Keeping one direction of a positive remainder for a Morse-like well

(a) A particle on the line has H = −d²/dx² + V with V = 4e^(−3x) − 9e^(−2x) − e^(−x) (ħ²/2m = 1). E₀ is its lowest energy. Compare V with a solvable potential, then improve that bound by the Cauchy–Schwarz inequality.
(b) As in (a), with V = 4e^(−3x) − 9e^(−2x) − 10e^(−x).

Bounds are rounded outwards (lower ones down, upper ones up). Percentages come from the rounded numbers as printed.

(a) Put y = e^(−x) > 0, so that y′ = −y and V = 4y³ − 9y² − y.

With the Morse potential V₀ = 25y²/4 − 15y, H₀ has levels eₙ = −(5/2 − n)² for n < 5/2, and a continuum from 0. It has φ = y^(5/2) e^(−5y/2) at energy e₀ = −25/4 and a gap Δ = 4 above it. The remainder P = V − V₀ + 4/3 is nonnegative,
  V − V₀ + 4/3 = 4y³ − 61y²/4 + 14y + 4/3 = 4y(y − 2)² + (3/4)(y − 4/3)² ≥ 0
and dropping it gives E₀ ≥ −25/4 − 4/3 = −91/12.

Keep instead P ≥ |Pφ⟩⟨Pφ|/⟨P⟩ and H₀ ≥ e₀ + Δ(1 − |φ⟩⟨φ|). Their sum exceeds e₀ by at least the lower eigenvalue δ of a 2 × 2 matrix on the span of φ and Pφ, with trace Δ + ⟨P²⟩/⟨P⟩ and determinant Δ⟨P⟩. Averaging over the normalized φ², ⟨yⁿ⁺¹⟩/⟨yⁿ⟩ = (n + 5)/5, so ⟨y⟩ = 1, ⟨y²⟩ = 6/5, ⟨y³⟩ = 42/25, ⟨y⁴⟩ = 336/125, ⟨y⁵⟩ = 3024/625 and ⟨y⁶⟩ = 6048/625. Then
  ⟨P⟩ = ⟨4y³ − 61y²/4 + 14y + 4/3⟩ = 168/25 − 183/10 + 14 + 4/3 = 563/150
  ⟨P²⟩ = ⟨16y⁶ − 122y⁵ + 5513y⁴/16 − 1249y³/3 + 466y²/3 + 112y/3 + 16/9⟩ = 96768/625 − 368928/625 + 115773/125 − 17486/25 + 932/5 + 112/3 + 16/9 = 18899/1125
  trace = 4 + (18899/1125)/(563/150) = 71578/8445 and determinant = 1126/75
so E₀ ≥ −91/12 + δ = −91/12 + 35789/8445 − √((35789/8445)² − 1126/75) > −5.07. From above, φ itself gives E₀ ≤ −91/12 + 563/150 = −383/100 = −3.83.

Take ψ = (1 − y/4)φ with φ = y³ e^(−2y), so that ψ′/φ = −y²/2 + 3y − 3. Averaging over the normalized φ², ⟨yⁿ⁺¹⟩/⟨yⁿ⟩ = (n + 6)/4, so ⟨y⟩ = 3/2, ⟨y²⟩ = 21/8, ⟨y³⟩ = 21/4, ⟨y⁴⟩ = 189/16 and ⟨y⁵⟩ = 945/32. Then
  norm = ⟨y²/16 − y/2 + 1⟩ = 21/128 − 3/4 + 1 = 53/128
  kinetic = ⟨y⁴/4 − 3y³ + 12y² − 18y + 9⟩ = 189/64 − 63/4 + 63/2 − 27 + 9 = 45/64
  potential = ⟨y⁵/4 − 41y⁴/16 + 135y³/16 − 17y²/2 − y⟩ = 945/128 − 7749/256 + 2835/64 − 357/16 − 3/2 = −615/256
and E₀ ≤ (45/64 − 615/256)/(53/128) = −435/106 < −4.10.

So −5.07 ≤ E₀ ≤ −4.10, a gap of 24% of the zero-point energy (4.12). Numerically (uncertified) E₀ ≈ −4.153. On the same scale the lower bounds −7.59 and −5.07 miss it by 83% and 22%, and the upper bounds −3.83 and −4.10 by 7.8% and 1.3%. The projection recovers 73% of what dropping P lost.

(b) Put y = e^(−x) > 0, so that y′ = −y and V = 4y³ − 9y² − 10y.

With the Morse potential V₀ = 9y² − 30y, H₀ has levels eₙ = −(9/2 − n)² for n < 9/2, and a continuum from 0. It has φ = y^(9/2) e^(−3y) at energy e₀ = −81/4 and a gap Δ = 8 above it. The remainder P = V − V₀ + 1 is nonnegative,
  V − V₀ + 1 = 4y³ − 18y² + 20y + 1 = 4y(y − 23/10)² + (2/5)(y − 29/20)² + 159/1000 ≥ 0
and dropping it gives E₀ ≥ −81/4 − 1 = −85/4.

Averaging over the normalized φ², ⟨yⁿ⁺¹⟩/⟨yⁿ⟩ = (n + 9)/6, so ⟨y⟩ = 3/2, ⟨y²⟩ = 5/2, ⟨y³⟩ = 55/12, ⟨y⁴⟩ = 55/6, ⟨y⁵⟩ = 715/36 and ⟨y⁶⟩ = 5005/108. Then
  ⟨P⟩ = ⟨4y³ − 18y² + 20y + 1⟩ = 55/3 − 45 + 30 + 1 = 13/3
  ⟨P²⟩ = ⟨16y⁶ − 144y⁵ + 484y⁴ − 712y³ + 364y² + 40y + 1⟩ = 20020/27 − 2860 + 13310/3 − 9790/3 + 910 + 60 + 1 = 697/27
  trace = 8 + (697/27)/(13/3) = 1633/117 and determinant = 104/3
so E₀ ≥ −85/4 + δ = −85/4 + 1633/234 − √((1633/234)² − 104/3) > −18.02. From above, φ itself gives E₀ ≤ −85/4 + 13/3 = −203/12 < −16.91.

Take ψ = (1 − y/4)φ with φ = y⁶ e^(−3y), so that ψ′/φ = −3y²/4 + 19y/4 − 6. Averaging over the normalized φ², ⟨yⁿ⁺¹⟩/⟨yⁿ⟩ = (n + 12)/6, so ⟨y⟩ = 2, ⟨y²⟩ = 13/3, ⟨y³⟩ = 91/9, ⟨y⁴⟩ = 455/18 and ⟨y⁵⟩ = 1820/27. Then
  norm = ⟨y²/16 − y/2 + 1⟩ = 13/48 − 1 + 1 = 13/48
  kinetic = ⟨9y⁴/16 − 57y³/8 + 505y²/16 − 57y + 36⟩ = 455/32 − 1729/24 + 6565/48 − 114 + 36 = 91/96
  potential = ⟨y⁵/4 − 41y⁴/16 + 63y³/8 − 4y² − 10y⟩ = 455/27 − 18655/288 + 637/8 − 52/3 − 20 = −4865/864
and E₀ ≤ (91/96 − 4865/864)/(13/48) = −2023/117 < −17.29.

So −18.02 ≤ E₀ ≤ −17.29, a gap of 11% of the zero-point energy (6.69). Numerically (uncertified) E₀ ≈ −17.382. On the same scale the lower bounds −21.25 and −18.02 miss it by 58% and 9.5%, and the upper bounds −16.91 and −17.29 by 7.1% and 1.4%. The projection recovers 84% of what dropping P lost.